Quantum Max Cut on a graph with 9 vertices and 12 edges

On 9 qubits, hᵢⱼ = (1 − SWAPᵢⱼ)/2 projects on a singlet. Bound the top eigenvalue λ of Σ hᵢⱼ over the 12 edges 1–2, 1–8, 2–3, 3–4, 3–7, 4–5, 4–6, 5–6, 6–7, 7–8, 7–9, 8–9.

Bounds are rounded outwards (lower ones down, upper ones up). Percentages come from the printed bounds, and the share of λ that the matching achieves is rounded down.

Any state's score bounds λ from below. A maximum cut, {1,3,5,6,9} | {2,4,7,8}, misses 5–6, 7–8, and scores 10/2 as a product state. Singlets on the matching 1–8, 3–4, 5–6, 7–9 leave 1/4 on the other edges, and score 4 + 8/4 = 6.

From above, a star of d edges has Σh ≤ (d+1)/2, so the positive parts of 2⟨h⟩ − 1 form a fractional matching. Its dual, yᵢ + yⱼ ≥ 1 with y = 1/2 on every vertex, gives λ ≤ (12 + 4.5)/2 = 8.25.

Squares of Hermitian operators are nonnegative, and expand by h² = h and {hᵢⱼ, hᵢₖ} = (hᵢⱼ + hᵢₖ − hⱼₖ)/2.
  (3 − 2(h₁₂ + h₁₈))² = 9 − 6(h₁₂ + h₁₈) − 2h₂₈, weight 10
  (5 − 3(h₂₃ + h₃₄) − h₃₇)² = 25 − 15(h₂₃ + h₃₄) − 6h₃₇ − 4.5h₂₄ − 1.5(h₂₇ + h₄₇), weight 4
  (5 − 2h₃₇ − 4h₆₇)² = 25 − 12h₃₇ − 20h₆₇ − 4h₃₆, weight 3
  (3 − 2(h₄₅ + h₄₆ + h₅₆))² = 9 − 6(h₄₅ + h₄₆ + h₅₆), weight 10
  (3 − 2(h₇₈ + h₇₉ + h₈₉))² = 9 − 6(h₇₈ + h₇₉ + h₈₉), weight 10
The weighted sum is ≥ 0, with constant 10×9 + 4×25 + 3×25 + 10×9 + 10×9 = 445. Dropping non-edges, each coefficient of −h should reach 60:
  1–2: 10×6 = 60
  1–8: 10×6 = 60
  2–3: 4×15 = 60
  3–4: 4×15 = 60
  3–7: 4×6 + 3×12 = 60
  4–5: 10×6 = 60
  4–6: 10×6 = 60
  5–6: 10×6 = 60
  6–7: 3×20 = 60
  7–8: 10×6 = 60
  7–9: 10×6 = 60
  8–9: 10×6 = 60
So λ ≤ 445/60 < 7.4167.

Diagonalization certifies 6.88537 ≤ λ ≤ 6.88538. Measured from the lower end, the stars are 20% off and these squares 7.7%. At level k of a hierarchy, a semidefinite program finds the best sum of squares of degree-k polynomials in Paulis or swaps:
  Pauli level 1 (36 moments): λ ≤ 9.4196, 37% off
  swap level 1 (414 moments): λ ≤ 7.0402, 2.2% off
  Pauli level 2 (414 moments, 0.2 s): λ ≤ 6.9517, 0.96% off
  swap level 1 plus products of two edges (1024 moments, 1 s): λ ≤ 6.88538, <0.001% off

Uncertified ⟨h⟩ at swap level 1 (in brackets, the top eigenstate): 0.74 (0.77) on 1–2, 0.69 (0.64) on 1–8, 0.65 (0.58) on 2–3, 0.71 (0.69) on 3–4, 0.54 (0.59) on 3–7, 0.53 (0.46) on 4–5, 0.51 (0.64) on 4–6, 0.41 (0.29) on 5–6, 0.79 (0.79) on 6–7, 0.23 (0.18) on 7–8, 0.51 (0.44) on 7–9, 0.73 (0.82) on 8–9. The relaxation puts 12.109 on the 36 pairs within {1…9}, where a total spin ≥ 1/2 allows (9 − 1)(9 + 3)/8 = 12. That constraint alone gives 7.0364, closing 2% of the gap.

Total spin 9/2 scores 0. For each lower total spin S, the top eigenvalue, and its bound from swap level 1 with ⟨hS²⟩ = S(S+1)⟨h⟩ imposed:
  S = 7/2, irrep [8,1], dimension 9 − 1 = 8: 2.825; bound 2.826
  S = 5/2, irrep [7,2], dimension 36 − 9 = 27: 4.698; bound 4.928
  S = 3/2, irrep [6,3], dimension 84 − 36 = 48: 6.247; bound 6.422
  S = 1/2, irrep [5,4], dimension 126 − 84 = 42: 6.885; bound 7.030
Only S = 1/2 has a bound reaching λ.

By the printed squares alone, the matching achieves 6/7.4167 ≥ 80.8% of λ.